Do 4sσ and 5fσ cross in FB¹³⁺?

An electron in ℝ³ has H = −½Δ − 9/r_A − 5/r_B in atomic units, with A and B fixed R apart. In ξ = (r_A+r_B)/R and η = (r_B−r_A)/R, the level 4sσ has axial angular momentum m = 0, 3 nodes in ξ and no node in η, and 5fσ has m = 0, one node in ξ and 3 nodes in η (the names are those of the united atom). Are their energies E(R) ever equal?

Bounds are rounded outwards (lower ones down, upper ones up). The column "apart by at least" and the percentage come from the printed bounds.

4sσ starts from charge 14's 4s as −49/8 + (735/8)R². At large R, 4sσ becomes A's n = 4 parabolic state with n₁ = 3, n₂ = 0, at −81/32. There it is about −81/32 − 5/R + 10/R².
5fσ starts from charge 14's 5f as −98/25 − (56/125)R². 2sσ, 3pσ, 4dσ and 5fσ never cross, so at large R they end at −81/8 (n = 2 on A), −9/2 (n = 3 on A), −25/8 (n = 2 on B) and −81/32 (n = 4 on A), 5fσ with parabolic numbers n₁ = 1, n₂ = 2. There it is about −81/32 − 5/R − 10/(3R²).
These series put 4sσ lower at small R and 5fσ lower at large R.

With E = −2p²/R², 2r_Ar_B(H−E) is the sum of X = −∂(ξ²−1)∂ + p²(ξ²−1) − 14Rξ on ξ > 1 and Y = −∂(1−η²)∂ + p²(1−η²) − 4Rη on |η| < 1. 4sσ pairs X's fourth eigenvalue α with Y's lowest β, and 5fσ the second with the fourth. As α + β grows with p and vanishes at the level, a level is above a trial energy exactly when its α + β > 0 there. On Laguerre and Legendre series, X and Y are diagonal plus a sum of squares. Dropping the squares beyond a cut gives exact floors under α and β, and zeroing the coefficients beyond it gives ceilings.
At R = 0.7 and p = 1.05, 4sσ has α ≤ 0.0 and β ≤ −0.4, so α + β ≤ −0.4; 5fσ has α ≥ −11.8 and β ≥ 12.6, so α + β ≥ 0.8. So 4sσ < −2(1.05/0.7)² < 5fσ.
At R = 1 and p = 1.5, 4sσ has α ≥ 1.4 and β ≥ −0.7, so α + β ≥ 0.7; 5fσ has α ≤ −13.6 and β ≤ 13.3, so α + β ≤ −0.3. So 5fσ < −2(1.5/1)² < 4sσ.
Hence they cross between 0.7 and 1. At 1, cuts at N Laguerre and L Legendre terms give:
N | L | 5fσ | 4sσ | apart by at least | time
5 | 5 | [−4.92, −4.60] | [−4.36, −4.34] | 0.24 | 5 ms
5 | 7 | [−4.623, −4.621] | [−4.358, −4.348] | 0.263 | 5 ms
6 | 7 | [−4.623, −4.621] | [−4.350, −4.348] | 0.271 | 5 ms

Bisecting [0.7, 1], with cuts that enclose each level to 1/30 of their difference before rounding:
R | 4sσ | 5fσ | lower | N, L (each the larger of the two levels')
0.8 | [−4.53, −4.52] | [−4.34, −4.32] | 4sσ | 6, 6
0.9 | [−4.432, −4.430] | [−4.473, −4.472] | 5fσ | 6, 7
0.85 | [−4.476, −4.475] | [−4.400, −4.399] | 4sσ | 6, 7
0.88 | [−4.4484, −4.4482] | [−4.4429, −4.4428] | 4sσ | 6, 8
0.89 | [−4.440, −4.439] | [−4.459, −4.457] | 5fσ | 6, 7
0.885 | [−4.4440, −4.4438] | [−4.4503, −4.4502] | 5fσ | 6, 8
0.882 | [−4.44658, −4.44655] | [−4.44582, −4.44580] | 4sσ | 7, 8
0.884 | [−4.4449, −4.4447] | [−4.4488, −4.4487] | 5fσ | 6, 8
A crossing lies in [0.882, 0.884], a range of 0.23%. The product RE falls as R grows, by the virial theorem, so the energy there is between 0.884×(−4.4449)/0.882 ≥ −4.455 and 0.882×(−4.4465)/0.884 ≤ −4.436, using long cuts for 4sσ's floor at 0.884 and its ceiling at 0.882.

There, uncertified, 4sσ has kinetic energy 3.67, ⟨ξ⟩ = 2.91 and ⟨η⟩ = 0.68 in its eigenfunctions of X and Y, and 5fσ has 5.75, 2.33 and −0.07, so the slopes differ by 2.08/0.882 ≈ 2.4. Both have m = 0, yet the non-crossing rule fails, because α is a further conserved quantity: about 0.589 for 4sσ and −13.0 for 5fσ.

Since RE falls, on a stretch [x, y] the difference 4sσ − 5fσ is at least (y × 4sσ's floor at y − x × 5fσ's ceiling at x)/y:
on [1.58, 2], (1.58×5 − 2×3.9)/2 ≥ 0.0500;
on [1.33, 1.58], (1.33×4.9 − 1.58×4)/1.58 ≥ 0.124;
on [1.18, 1.33], (1.18×4.84 − 1.33×4.13)/1.33 ≥ 0.164;
on [1.083, 1.18], (1.083×4.73 − 1.18×4.23)/1.18 ≥ 0.111;
on [1.02, 1.083], (1.02×4.65 − 1.083×4.29)/1.083 ≥ 0.0895;
on [1, 1.02], (1×4.62 − 1.02×4.34)/1.02 ≥ 0.189.
That excludes a crossing from 1 to 2.